Classical spins with compass and Dzyaloshinskii–Moriya terms on the 1/5-depleted square lattice, with J₁, K₁, D₁, J₁′ and K₁′

The infinite 1/5-depleted square lattice consists of the integer points (x, y) with x + 2y not divisible by 5, with metric R² = x² + y². Each site has a classical unit vector S in three dimensions, and each pair of class 1 has the energy J₁ S·S′ + K₁(n·S)(n·S′) + D₁ n·(S×S′) and each pair of class 1′ has the energy J₁′ S·S′ + K₁′(n·S)(n·S′). For the separation (x, y) from S to S′, n is the shortest integer vector along (x, y, 0).

class | R² | example | pairs per site
1 | 1 | (1,0) to (2,0) | 1
1′ | 1 | (0,1) to (1,1) | 1/2

Bound the ground-state energy per site, E₀, for (J₁, K₁, D₁, J₁′, K₁′) = (−2, −3, 3, 2, −3), (2, −3, −3, −1, −3), (1, −5, −4, 1, 1) and (−1, −6, −2, −2, 1).

Decimal bounds are rounded outwards (lower ones down, upper ones up). Gaps come from the printed bounds.

The Luttinger–Tisza method relaxes |S| = 1 on every site to ⟨|S|²⟩ = 1 on average. The energy is then a quadratic form in Fourier modes, so E₀ ≥ min λ(k), where λ is the lowest eigenvalue of Λ = ½ Σ M e^(ik·r), summed over the separations r from one sublattice to another, with M the matrix of a bond S·MS′. Here k·r = ux + vy, and the sublattices are those of (0,1), (0,2), (1,0) and (1,1). The nonzero upper entries are
Λ(1x,2x) = Λ(1z,2z) = Λ(3x,4x) = Λ(3z,4z) = (1/2)J₁ e^(iv)
Λ(1x,2z) = Λ(3x,4z) = −(1/2)D₁ e^(iv)
Λ(1x,3x) = Λ(2x,4x) = (1/2)J₁ e^(−iu) + (1/2)K₁ e^(−iu)
Λ(1x,4x) = (1/2)J₁′ e^(iu) + (1/2)K₁′ e^(iu)
Λ(1y,2y) = Λ(3y,4y) = (1/2)J₁ e^(iv) + (1/2)K₁ e^(iv)
Λ(1y,3y) = Λ(1z,3z) = Λ(2y,4y) = Λ(2z,4z) = (1/2)J₁ e^(−iu)
Λ(1y,3z) = Λ(2y,4z) = −(1/2)D₁ e^(−iu)
Λ(1y,4y) = Λ(1z,4z) = (1/2)J₁′ e^(iu)
Λ(1z,2x) = Λ(3z,4x) = (1/2)D₁ e^(iv)
Λ(1z,3y) = Λ(2z,4y) = (1/2)D₁ e^(−iu)
Λ(2x,3x) = Λ(2z,3z) = (1/2)J₁′ e^(iv)
Λ(2y,3y) = (1/2)J₁′ e^(iv) + (1/2)K₁′ e^(iv)

Symmetric points of the zone are:
k₁ = (0°, 0°)
k₂ = (36°, 72°)
k₃ = (108°, 36°)

For (−2, −3, 3, 2, −3), the largest singular value of M is 5 in class 1 and 2 in class 1′, so term by term E₀ ≥ −5 − (1/2)·2 = −6.
In floating point, λ = −4.1220, −4.8005, −4.4482 at the symmetric points. The least found is −4.8005, at k₂. A grid of N steps along each reciprocal period misses at most B(2π/N)²/8, where B sums bounds on Λ's second derivatives in those phases. With B = 33/25, the grids N = 8, 64, 8192 (refined only where needed, in interval arithmetic) each have the least λ = −4.8005, and so prove E₀ ≥ −4.91, −4.8021, −4.8006, in 0.6 s.
Noncoplanar spins, optimized in the 16-site cell with periods (4,−2), (2,4) (directions not listed), have energies per site, coupling by coupling, of (−1.72902, −1.29677, −1.03115, −0.18532, −0.55824) and E ≤ −4.8005. So −4.8006 ≤ E₀ ≤ −4.8005. Relative to the size of the upper bound, the gaps were 25% (terms) and 0.0021% (Luttinger–Tisza, all from the grid and rounding).

For (2, −3, −3, −1, −3), the largest singular value of M is √13 in class 1 and 4 in class 1′, so term by term E₀ ≥ −√13 − (1/2)·4 ≥ −5.61.
Here λ = −3.2712, −3.6785, −3.6292 at the symmetric points. The least found is −3.6785, at k₂. With B = 29/25, the grids N = 8, 64, 8192 each have the least λ = −3.67848, and so prove E₀ ≥ −3.768, −3.6799, −3.6785, in 0.2 s. The eigenvector at (36°, 72°) would need |S|² = (0.78, 1.22, 1.22, 0.78) on the sublattices.
Noncoplanar spins, optimized in the 16-site cell with periods (4,−2), (2,4) (directions not listed), have energies (−0.39318, −0.47496, −1.63070, −0.42779, −0.74306) and E ≤ −3.6696. So −3.6785 ≤ E₀ ≤ −3.6696. The gaps were 53% (terms) and 0.24% (Luttinger–Tisza).

For (1, −5, −4, 1, 1), the largest singular value of M is √17 in class 1 and 2 in class 1′, so term by term E₀ ≥ −√17 − (1/2)·2 ≥ −5.13.
Here λ = −4.5764, −4.2947, −3.6751 at the symmetric points. The least found is −4.5764, at k₁. With B = 29/25, the grids N = 8, 64, 8192 each have the least λ = −4.57644, and so prove E₀ ≥ −4.666, −4.5779, −4.5765, in 0.2 s.
Noncoplanar spins with periods (2,−1), (1,2), pointing along [1231,−1332,−843] at (1,0); [1332,1231,−843] at (0,1); [−1332,−1231,−843] at (1,1); [−1231,1332,−843] at (0,2), have energies (0.1777, −2.0495, −2.1605, −0.3223, −0.2218) and E ≤ −4.5764. So −4.5765 ≤ E₀ ≤ −4.5764. The gaps were 12% (terms) and 0.0022% (Luttinger–Tisza, all from the grid and rounding).

For (−1, −6, −2, −2, 1), the largest singular value of M is 7 in class 1 and 2 in class 1′, so term by term E₀ ≥ −7 − (1/2)·2 = −8.
Here λ = −4.9300, −4.5817, −4.2322 at the symmetric points. The least found is −4.9300, at k₁. With B = 7/5, the grids N = 8, 64, 8192 each have the least λ = −4.92999, and so prove E₀ ≥ −5.04, −4.9317, −4.9300, in 0.2 s.
Noncoplanar spins with periods (2,−1), (1,2), pointing along [1548,−1173,476] at (1,0); [1505,−1315,63] at (0,1); [1505,−1315,−63] at (1,1); [1548,−1173,−476] at (0,2), have energies (−0.96842, −2.90526, −0.34161, −0.94235, 0.22765) and E ≤ −4.9299. So −4.9300 ≤ E₀ ≤ −4.9299. The gaps were 62% (terms) and 0.0020% (Luttinger–Tisza, all from the grid and rounding).